Temple's inequality by Wick ordering in two dimensions

(a) A particle in two dimensions has H = −∇² + V with V = x⁴/2 + x²y²/10 + y⁴/2 + 4x² + 4y² (ħ²/2m = 1). E₀ is its lowest energy. Enclose E₀ from the mean and variance of H in a Gaussian.
(b) As in (a), with V = x⁴/2 + x²y²/2 + y⁴/2 + 4x² + 4y².
(c) As in (a), with V = x⁴/2 + 2x²y² + y⁴/2 + 4x² + 4y².

Bounds are rounded outwards (lower ones down, upper ones up), and energy variances are rounded up. Gaps and percentages come from the rounded numbers as printed.

(a) The ground state is unchanged by every reversal of coordinates that keeps V; let E₁ be the next such level. With V₀ = 4x² + 4y²,
  V − V₀ = (1/2)(x² + y²/10)² + 99y⁴/200
V₀'s first such excited state is the one that grows as x² times its Gaussian, at 2 + 2 + 4 + 4 = 12, so E₁ ≥ 12 = ρ. If E₁ ≥ ρ, then (H − E₀)(H − ρ) ≥ 0, so a state of mean energy η < ρ and variance σ² gives Temple's bounds η − σ²/(ρ − η) ≤ E₀ ≤ η.

If a Gaussian φ² gives x the variance α, the Wick powers :x²: = x² − α, :x³: = x³ − 3αx and :x⁴: = x⁴ − 6αx² + 3α² are orthogonal, with ⟨(:xⁿ:)²⟩ = n!αⁿ. Mixed powers are their products. In them, the constant term of Hφ/φ is η and the rest gives σ².

Take φ = e^(−x² − y²), with variances (1/4, 1/4). Then
  Hφ/φ = x⁴/2 + x²y²/10 + y⁴/2 + 4
    = (1/2):x⁴: + (1/10):x²y²: + (1/2):y⁴: + (31/40):x²: + (31/40):y²: + 671/160
  σ² = (1/2)²(3/32) + (1/10)²(1/64) + (1/2)²(3/32) + (31/40)²(1/8) + (31/40)²(1/8) ≤ 0.198
with 38% of that from :x²:. So η = 671/160 and E₀ ≥ 671/160 − 0.198/(12 − 671/160) > 4.1683.

Take φ = e^(−11x²/10 − 11y²/10), with variances (5/22, 5/22). Then
  Hφ/φ = x⁴/2 + x²y²/10 + y⁴/2 − 21x²/25 − 21y²/25 + 22/5
    = (1/2):x⁴: + (1/10):x²y²: + (1/2):y⁴: − (149/1100):x²: − (149/1100):y²: + 20223/4840
  σ² = (1/2)²(1875/29282) + (1/10)²(625/58564) + (1/2)²(1875/29282) + (149/1100)²(25/242) + (149/1100)²(25/242) ≤ 0.036
with 44% of that from :x⁴:. So η = 20223/4840 and E₀ ≥ 20223/4840 − 0.036/(12 − 20223/4840) > 4.1737.

So 4.1737 ≤ E₀ ≤ 4.1784, a gap of 0.11% of the zero-point energy. Numerically (uncertified) E₀ ≈ 4.17612. On the same scale the lower bounds 4.1683 and 4.1737 miss it by 0.19% and 0.058%, and the upper bounds 4.1938 and 4.1784 by 0.42% and 0.055%.

(b) With V₀ = 4x² + 4y²,
  V − V₀ = (1/2)(x² + y²/2)² + 3y⁴/8
V₀'s first such excited state is the one that grows as x² times its Gaussian, at 2 + 2 + 4 + 4 = 12, so E₁ ≥ 12 = ρ.

Take φ = e^(−13x²/12 − 13y²/12), with variances (3/13, 3/13). Then
  Hφ/φ = x⁴/2 + x²y²/2 + y⁴/2 − 25x²/36 − 25y²/36 + 13/3
    = (1/2):x⁴: + (1/2):x²y²: + (1/2):y⁴: + (53/468):x²: + (53/468):y²: + 2129/507
  σ² = (1/2)²(1944/28561) + (1/2)²(324/28561) + (1/2)²(1944/28561) + (53/468)²(18/169) + (53/468)²(18/169) ≤ 0.0397
with 43% of that from :x⁴:. So η = 2129/507 and E₀ ≥ 2129/507 − 0.0397/(12 − 2129/507) > 4.1941.

So 4.1941 ≤ E₀ ≤ 4.1993, a gap of 0.12% of the zero-point energy. Numerically (uncertified) E₀ ≈ 4.19709. On the same scale the lower bound misses it by 0.071%, and the upper by 0.053%.

(c) With V₀ = 4x² + 4y²,
  V − V₀ = (1/2)(x² − y²)² + 3x²y²
V₀'s first such excited state is the one that grows as x² times its Gaussian, at 2 + 2 + 4 + 4 = 12, so E₁ ≥ 12 = ρ.

Take φ = e^(−5x²/4 − 5y²/4), with variances (1/5, 1/5). Then
  Hφ/φ = x⁴/2 + 2x²y² + y⁴/2 − 9x²/4 − 9y²/4 + 5
    = (1/2):x⁴: + 2:x²y²: + (1/2):y⁴: − (5/4):x²: − (5/4):y²: + 43/10
  σ² = (1/2)²(24/625) + 2²(4/625) + (1/2)²(24/625) + (5/4)²(2/25) + (5/4)²(2/25) ≤ 0.295
with 42% of that from :x²:. So η = 43/10 and E₀ ≥ 43/10 − 0.295/(12 − 43/10) = 6563/1540 > 4.2616.

Take φ = e^(−9x²/8 − 9y²/8), with variances (2/9, 2/9). Then
  Hφ/φ = x⁴/2 + 2x²y² + y⁴/2 − 17x²/16 − 17y²/16 + 9/2
    = (1/2):x⁴: + 2:x²y²: + (1/2):y⁴: + (7/144):x²: + (7/144):y²: + 1385/324
  σ² = (1/2)²(128/2187) + 2²(64/6561) + (1/2)²(128/2187) + (7/144)²(8/81) + (7/144)²(8/81) ≤ 0.0688
with 57% of that from :x²y²:. So η = 1385/324 and E₀ ≥ 1385/324 − 0.0688/(12 − 1385/324) > 4.2657.

So 4.2657 ≤ E₀ ≤ 4.2747, a gap of 0.21% of the zero-point energy. Numerically (uncertified) E₀ ≈ 4.27134. On the same scale the lower bounds 4.2616 and 4.2657 miss it by 0.23% and 0.13%, and the upper bounds 4.3000 and 4.2747 by 0.67% and 0.079%.